A particle in a polyomino of 14 squares

· · A B ·
· C D E ·
· F G · ·
H I J K L
M · N · ·

A to N are unit squares. Bound the lowest eigenvalue λ of the continuum −∇² in the lettered region, with ψ = 0 on its walls. Then bound the probabilities of some well-occupied squares.

Bounds, including those on probabilities, are rounded outwards (lower ones down, upper ones up). Gaps and the probabilities' ranges come from the printed bounds.

Enlarging the region lowers λ, so the enclosing 5×5 box gives λ ≥ π²(1/25 + 1/25) ≥ 0.7895. Rounding it into a disc of the same area 14 also lowers it (Faber–Krahn), so λ ≥ 2.4048²π/14 ≥ 1.297. Along a wall-to-wall chord of length ℓ, the kinetic energy is at least π²/ℓ² per unit probability. Summed over the axis-parallel chords through a point, 1/ℓ² is 1/25 + 1/25 = 2/25 in J; 1/25 + 1/9 = 34/225 in D and I; 1/9 + 1/9 = 2/9 in C; 1/25 + 1/4 = 29/100 in A, G and H; 1/9 + 1/4 = 13/36 in E and F; 1/4 + 1/4 = 1/2 in B; and no less in K, L, M and N. So λ ≥ 2π²/25 ≥ 0.7895.

The inscribed 2×3 rectangle CDFGIJ gives λ ≤ 13π²/36 ≤ 3.565. A better trial state mixes the normalized ground states of three rectangles, each extended by zero: u₁ on CDFGIJ (2×3, level 3.565), u₂ on ABDE (2×2, level 4.935) and u₃ on HIJKL (5×1, level 10.27). Where they overlap, (∫uᵢuⱼ, ∫∇uᵢ·∇uⱼ) is (0.0593, −0.353) for u₁u₂; (0.264, 0.394) for u₁u₃. These are rounded to the safe side, and ψ = 10u₁ + 3u₂ + u₃ has ∫ψ² ≥ 118.838 and ∫|∇ψ|² ≤ 397.885, so λ ≤ 3.349.

Hersch's method gives each shared edge its own number p, and adds p∫ψ² over that edge to the energy on one side and −p∫ψ² on the other, which changes nothing in total. Each square then separates into intervals with these Robin coefficients at their ends (∞ at walls), and λ is at least the lowest square's level. The table gives each interval's two coefficients and its ground state, with rounded constants and coordinates measured within the square, and adds up the exact levels, each rounded down.

square | x ends: ground state | y ends: ground state | level ≥
A | (∞, 0.5): sin(1.84x) | (−1.2, ∞): sinh(0.790(1−y)) | 3.373 − 0.625 = 2.748
B | (−0.5, ∞): sin(1.17(1−x)) | (−0.5, ∞): sin(1.17(1−y)) | 1.358 + 1.358 = 2.716
C | (∞, −0.7): sin(0.921x) | (−0.3, ∞): sin(1.35(1−y)) | 0.847 + 1.829 = 2.676
D | (0.7, 1.2): cos(1.26x − 0.51) | (0.2, 1.2): cos(1.04y − 0.19) | 1.599 + 1.090 = 2.689
E | (−1.2, ∞): sinh(0.790(1−x)) | (∞, 0.5): sin(1.84y) | −0.625 + 3.373 = 2.748
F | (∞, −0.2): sin(1.43x) | (0.3, 0.3): cos(0.756y − 0.38) | 2.050 + 0.571 = 2.621
G | (0.2, ∞): sin(1.69(1−x)) | (0.2, −0.2): exp(0.2y) | 2.851 − 0.040 = 2.811
H | (∞, −1.8): sinh(1.68x) | (2.7, ∞): sin(2.41(1−y)) | −2.819 + 5.819 = 3.000
I | (1.8, −0.2): sin(0.890x + 0.46) | (∞, −0.3): sin(1.35y) | 0.792 + 1.829 = 2.621
J | (0.2, 2.6): sin(1.27(1−x) + 0.45) | (2.7, −0.2): sin(1.02y + 0.36) | 1.617 + 1.033 = 2.650
K | (−2.6, 2.7): sinh(2.60(1−x) + 2.0) | (∞, ∞): sin(πy) | −6.758 + 9.869 = 3.111
L | (−2.7, ∞): sinh(2.67(1−x)) | (∞, ∞): sin(πy) | −7.153 + 9.869 = 2.716
M | (∞, ∞): sin(πx) | (∞, −2.7): sinh(2.67y) | 9.869 − 7.153 = 2.716
N | (∞, ∞): sin(πx) | (∞, −2.7): sinh(2.67y) | 9.869 − 7.153 = 2.716

Hence λ ≥ 2.621, set by F and I. Subdividing tightens this. Each row below uses the optimal p on its grid for the lower bound, and Rayleigh–Ritz with piecewise biquadratic functions for the upper one. Graded parts grow as 1:3:5:… from both ends.

parts per side | numbers p | functions | lower | upper | gap/upper | time
1 | 16 | 33 | 2.703 | 3.091 | 13% | 6 ms
2 equal | 88 | 177 | 2.851 | 3.052 | 6.6% | 20 ms
4 equal | 400 | 801 | 2.944 | 3.037 | 3.1% | 30 ms
8 equal | 1696 | 3393 | 2.990 | 3.031 | 1.4% | 0.2 s
8 graded | 1696 | 3393 | 3.005 | 3.027 | 0.73% | 0.1 s
16 graded | 6976 | 13953 | 3.0203 | 3.0264 | 0.20% | 0.8 s

The certificate's 2.621 closes 77% of the gap between Faber–Krahn's 1.297 and the upper bound 3.0264.

Add a potential ±v where the ground state has probability P. As a trial state it gives λ(±v) ≤ λ ± vP, so with λ ≤ 3.0264, Hersch's lower bounds on λ(+v) and λ(−v) confine P.

place | v | λ(+v) ≥ | λ(−v) ≥ | proved range of P | best trial state
G | 0.5 | 3.1311 | 2.8918 | 20.9% to 27.0% | 24.0%
F | 0.5 | 3.1173 | 2.9048 | 18.1% to 24.4% | 21.3%
D | 0.5 | 3.1026 | 2.9115 | 15.2% to 23.0% | 18.9%
J | 0.5 | 3.0662 | 2.9556 | 7.9% to 14.2% | 11.0%